Two strictly correlated electrons in a triple dot

In the continuous plane, the density ρ is a sum of normalized Gaussians ∝ exp(−a|r − R|²) with centres R on the z axis: weight 0.7 with a = 1 at z = 0, weight 0.6 with a = 4 at z = 4 and weight 0.7 with a = 1 at z = 5.5. At distance d the two electrons repel with 1/d. V is the least mean repulsion of any plan, a joint distribution of their positions with density ρ.

Bounds on V are rounded outwards (lower ones down, upper ones up). Percentages come from the printed numbers.

Let s be the distance from the z axis. Each electron has ⟨z⟩ = 3.125, a variance of 6.01 in z, and ⟨s²⟩ = 0.388. The mean d² is at most 4(6.01 + 0.388), which would need a fixed centre of mass. As 1/d is falling and convex in d², V ≥ 0.197, which misses by 23% of V (in percentages, the best upper bound below stands for V). Independent electrons would repel by 0.796 (uncertified).

Putting them on opposite sides of the axis keeps ρ and maximizes d² = (z − z′)² + (s + s′)², which leaves a transport problem in the half-plane of (z, s). On a mesh, a plan that pairs cells gives an upper bound. A bilinear Kantorovich potential with u(r) + u(r′) ≤ 1/d everywhere gives V ≥ ∫ρu. Both allow for the curvature of 1/d, at most 2/d³, inside the cells, and for the density beyond the mesh.
cells | V ≥ | V ≤ | gap/V | time
18×6 | 0.2329 | 0.2577 | 9.8% | 0.3 s
30×10 | 0.2498 | 0.2554 | 2.2% | 0.6 s
48×16 | 0.25299 | 0.25456 | 0.62% | 5 s
72×24 | 0.25370 | 0.25432 | 0.24% | 44 s
108×36 | 0.253942 | 0.254222 | 0.11% | 550 s

Moving the dots, with their shapes fixed (72×24 cells):
centres | V ≥ | V ≤
0, 1, 1.375 | 0.5622 | 0.5645
0, 2, 2.75 | 0.4068 | 0.4081
0, 6, 8.25 | 0.1854 | 0.1859

The rest is uncertified, from the finest mesh. For an electron at a given z, the table has the density per unit length, the mean number to its left, its partner's mean position and distance, u on and off the axis, and half the Hartree potential on the axis, which an independent partner would give. Only the potentials' slopes are comparable.
z | per length | number to the left | partner's z | distance | u, s = 0 | u, s = 0.5 | ½v_H
−1 | 0.15 | 0.06 | 4.0 | 5.1 | −0.071 | −0.073 | 0.51
0 | 0.39 | 0.35 | 4.6 | 4.8 | −0.029 | −0.030 | 0.76
1 | 0.15 | 0.64 | 5.5 | 4.7 | 0.013 | 0.011 | 0.58
2 | 0.01 | 0.70 | 5.7 | 3.9 | 0.067 | 0.062 | 0.45
3 | 0.01 | 0.70 | 5.8 | 2.9 | 0.155 | 0.145 | 0.60
4 | 0.72 | 1.01 | 0.4 | 4.7 | 0.271 | 0.264 | 1.42
5 | 0.32 | 1.47 | 0.8 | 4.6 | 0.228 | 0.226 | 0.95
6 | 0.31 | 1.83 | 3.6 | 2.6 | 0.174 | 0.163 | 0.76

The plan has a correlation coefficient of −0.45 along the axis and −0.78 across it. Its mean d² is 18.80, against the limit of 25.6, and d has mean 4.222 and spread 0.99. With 0.70 electrons below z = 2, both lie on one side of it with probability 0.30; the least possible is 0.30, and independence gives 0.55.